The order of the low levels of LiHeH⁴⁺ (line with spacings R and 2R, R = 1.25 bohr)

Two electrons move in the continuum around fixed nuclei: Li, H and He lie on a line in that order, with spacings R and 2R, where R = 1.25. In atomic units Ĥ = h₁ + h₂ + 1/r₁₂, with h = −∇²/2 − 3/r_Li − 1/r_H − 2/r_He. Energies omit the nuclear repulsion, 3/1.25 + 2/2.5 + 6/3.75 = 4.8. The point group is C∞v, of whose rotations about the z axis only multiples of 45° are used to sort the states. Levels are numbered 1¹Σ⁺, 2¹Σ⁺, … in each sector. How much of their order can be proved?

Bounds are rounded outwards (lower ones down, upper ones up). Gaps come from the printed numbers.

The states of h below −1.17 are counted by the eigenvalues above 1 of its Birman–Schwinger kernel. Expanding that in 1518 Sturmians, with a bound on the rest, shows that eigenvalue number 18 is at most 0.971, so there are only 17: 7×σ + 4×π + δ. Gaussian orbitals |i⟩ approximate those, and 5×σ + 2×π more allow for correlation. Bounds on their residuals prove h ≥ Σ eᵢ|i⟩⟨i| − 1.17(1 − P), where P projects on all 26. These are the main ones used below, with their radius about the centre of charge, their mean inverse distance from each kind of centre (which shows where they sit) and their e:

orbital | √⟨r²⟩ | ⟨1/r_Li⟩ | ⟨1/r_H⟩ | ⟨1/r_He⟩ | e
1σ | 1.52 | 2.98 | 0.84 | 0.27 | −5.854
2σ | 2.19 | 0.35 | 0.56 | 1.71 | −3.251
3σ | 1.47 | 0.82 | 1.31 | 0.68 | −2.975
1π | 1.91 | 0.81 | 0.68 | 0.29 | −2.285
4σ | 2.6 | 0.80 | 0.50 | 0.25 | −2.018
5σ | 2.1 | 0.58 | 0.63 | 0.65 | −1.688
2π | 2.5 | 0.41 | 0.46 | 0.50 | −1.678

Without repulsion a configuration has its bare energy, the sum of its e. A state with an electron outside P is only known to lie above −5.854 − 1.17 = −7.024, a ceiling on every bound from these orbitals. Bazley's projection restores part of the repulsion: by Cauchy–Schwarz, 1/r₁₂ is at least the operator that is (Q r₁₂ Q)⁻¹ on a set Q of configurations and 0 elsewhere, so that replacement lowers every level. Here Q holds all 676 products, and the true Ĥ in the same space gives upper bounds (26 s). Each gap is relative to the level's distance below the one-electron ion at −5.853.

level | leading configuration (uncertified) | its bare energy | lower | upper | gap
1¹Σ⁺ | (1σ)² 96% | −5.854 − 5.854 = −11.708 | −10.149 | −9.993 | 3.8%
1³Σ⁺ | 1σ 2σ 94% | −5.854 − 3.251 = −9.105 | −8.806 | −8.803 | 0.10%
2¹Σ⁺ | 1σ 2σ 93% | −5.854 − 3.251 = −9.105 | −8.804 | −8.800 | 0.14%
2³Σ⁺ | 1σ 3σ 92% | −5.854 − 2.975 = −8.829 | −8.174 | −8.160 | 0.61%
3¹Σ⁺ | 1σ 3σ 85% | −5.854 − 2.975 = −8.829 | −8.063 | −8.015 | 2.2%
1³Π | 1σ 1π 88% | −5.854 − 2.285 = −8.139 | −7.497 | −7.481 | 0.98%
1¹Π | 1σ 1π 79% | −5.854 − 2.285 = −8.139 | −7.458 | −7.432 | 1.6%
3³Σ⁺ | 1σ 4σ 94% | −5.854 − 2.018 = −7.872 | −7.291 | −7.257 | 2.4%
4¹Σ⁺ | 1σ 4σ 81% | −5.854 − 2.018 = −7.872 | −7.244 | −7.181 | 4.7%
2³Π | 1σ 2π 83% | −5.854 − 1.678 = −7.532 | −7.164 | −7.147 | 1.3%
2¹Π | 1σ 2π 72% | −5.854 − 1.678 = −7.532 | −7.146 | −7.118 | 2.2%
4³Σ⁺ | 1σ 5σ 92% | −5.854 − 1.688 = −7.542 | −7.095 | −7.060 | 2.9%

The same calculation puts every other level at −7.039 or above, so exactly 4·1 + 2·2 + 4·3 + 2·6 = 32 states lie lower, counting each level's spin and spatial degeneracy. The proved order is 1¹Σ⁺ < {1³Σ⁺, 2¹Σ⁺} < 2³Σ⁺ < 3¹Σ⁺ < 1³Π < 1¹Π < 3³Σ⁺ < 4¹Σ⁺ < 2³Π < 2¹Π < 4³Σ⁺, with overlapping enclosures in braces.

Separate Temple–Lehmann bounds with correlated Gaussians narrow 1¹Σ⁺ to [−10.00608530, −10.00607552], 1³Σ⁺ to [−8.8034509, −8.8033836], 2¹Σ⁺ to [−8.80109, −8.80097], 3¹Σ⁺ to [−8.02251, −8.02221] and 1³Π to [−7.485523, −7.484642]. That sharpens the order to 1¹Σ⁺ < 1³Σ⁺ < 2¹Σ⁺ < 2³Σ⁺ < 3¹Σ⁺ < 1³Π < 1¹Π < 3³Σ⁺ < 4¹Σ⁺ < 2³Π < 2¹Π < 4³Σ⁺.

Where one configuration makes up at least half of both a triplet and a singlet of the same symmetry, the best of these enclosures test Hund's rule. The means are those of the pure configuration in each spin:

configuration | levels | ⟨r₁₂⟩ | ⟨1/r₁₂⟩ | singlet − triplet | lower level
1σ 2σ | 1³Σ⁺, 2¹Σ⁺ | 3.39, 3.37 | 0.336, 0.357 | [0.0022936, 0.0024809] | triplet
1σ 3σ | 2³Σ⁺, 3¹Σ⁺ | 1.93, 1.83 | 0.668, 0.836 | [0.13749, 0.15179] | triplet
1σ 1π | 1³Π, 1¹Π | 1.66, 1.56 | 0.724, 0.845 | [0.026642, 0.053523] | triplet
1σ 4σ | 3³Σ⁺, 4¹Σ⁺ | 1.87, 1.82 | 0.642, 0.772 | [0.013, 0.110] | triplet
1σ 2π | 2³Π, 2¹Π | 3.11, 3.10 | 0.393, 0.416 | [0.001, 0.046] | triplet